Three electrons in a lattice of four wells, in one dimension

Three electrons (ħ = m = 1) move in the continuum between hard walls at x = ±8, in the potential v(x) = cos(πx/2). They have the softened Coulomb repulsion w(r) = 1/√(r² + 1). E is the lowest doublet, and E′ the lowest quartet.

Bounds, including those on w, one-electron levels and Onsager's cost, are rounded outwards (lower ones down, upper ones up). Gaps come from the printed numbers.

The lowest one-electron levels are:
orbital | free wavenumber | energy to first order in v | certified at least
1 | (1/16)π | 0.019 + 0 | −0.323
2 | (1/8)π | 0.077 + 0 | −0.304
3 | (3/16)π | 0.173 + 0 | −0.284
4 | (1/4)π | 0.308 − 0.500 | −0.275
Dropping w gives E ≥ −2 × 0.323 − 0.304 = −0.950, and w ≥ w(16) ≥ 0.062 for each of three pairs raises that to −0.764.

Onsager: w is positive definite, so the three electrons with countercharges 0.5, 1 and 0.5 at −6, 0 and 6 have energy ≥ 0, self-terms included. In place of their repulsion, v gains 0.5w(|x + 6|) + w(|x|) + 0.5w(|x − 6|), at a cost of ½(3 + 0.5² + 1² + 0.5²)w(0) + w(6) + 0.25w(12) ≤ 2.436. The new levels give E ≥ 2 × 0.329 + 0.338 − 2.436 = −1.440, worse than dropping w.

A preliminary trial state gives E ≤ −0.43. Bazley's inequality w ≥ P[P(w + c)⁻¹P]⁻¹P − c holds for any projection P and shift c > 0. If P keeps the orbital products with energy under the cutoff −0.43 + 3c, all others stay at or above −0.43, and a finite matrix gives the bound. Projected singly, the pairs in the orbitals (1,1,2), even or odd under exchange, would trade means for harmonic means:
pair | number | ⟨w⟩ | 1/⟨1/(w + 0.2)⟩ − 0.2
(1,1) even | 1 | 0.444 | 0.328
(1,2) odd | 1.5 | 0.355 − 0.168 ≈ 0.187 | 0.172
(1,2) even | 0.5 | 0.355 + 0.168 ≈ 0.523 | 0.395
First order is about −0.950 + 0.444 + 1.5 × 0.187 + 0.5 × 0.523 ≈ 0.036. The cutoff 0.17 keeps 33 doublets and gives −0.439. The best trial state's main configurations in the first eight orbitals have these uncertified weights.
orbitals | energy | in that matrix's lowest state | in the best trial state
(1,2,3) | −0.323 − 0.304 − 0.284 = −0.911 | 0.3143 | 0.3186
(1,3,4) | −0.323 − 0.284 − 0.275 = −0.882 | 0.2767 | 0.2743
(1,1,2) | −2 × 0.323 − 0.304 = −0.950 | 0.1380 | 0.1379
(1,1,4) | −2 × 0.323 − 0.275 = −0.921 | 0.1108 | 0.1088
(2,3,3) | −0.304 − 2 × 0.284 = −0.872 | 0.0871 | 0.0837
(3,3,4) | −2 × 0.284 − 0.275 = −0.843 | 0.0707 | 0.0726
(2,4,4) | −0.304 − 2 × 0.275 = −0.854 | 0.0009 | 0.0011
all others | – | 0.0015 | 0.0030

Rayleigh–Ritz gives upper bounds, and gaps are relative to w's effect, 0.516.
c | cutoff | states | lower | upper | gap | time
0.2 | 0.17 | 33 | −0.4381 | −0.4317 | 1.2% | 30 ms
0.7 | 1.67 | 156 | −0.433779 | −0.433728 | 0.0099% | 50 ms
1.5 | 4.07 | 487 | −0.4337505 | −0.4337487 | 0.00035% | 0.17 s
So −0.4337505 ≤ E ≤ −0.4337487. The trial state has ⟨Σw⟩ ≈ 0.463 and largest natural occupations 1.123, 0.999, 0.873, 0.004.

The same method encloses the other state.
state | bound without w | main orbitals and weight | lower | upper | minus E
lowest quartet | −0.911 | (1,2,3), 59% | −0.4328839 | −0.4328755 | [0.0008648, 0.0008750]

Other repulsions give:
w | E | E′ − E
0.1/√(r² + 1) | [−0.87087, −0.87086] | [0.01378, 0.01380]
0.25/√(r² + 1) | [−0.78845, −0.78844] | [0.00506, 0.00508]
0.5/√(r² + 1) | [−0.66735, −0.66733] | [0.00215, 0.00218]
1.5/√(r² + 1) | [−0.20319, −0.20318] | [0.00045, 0.00047]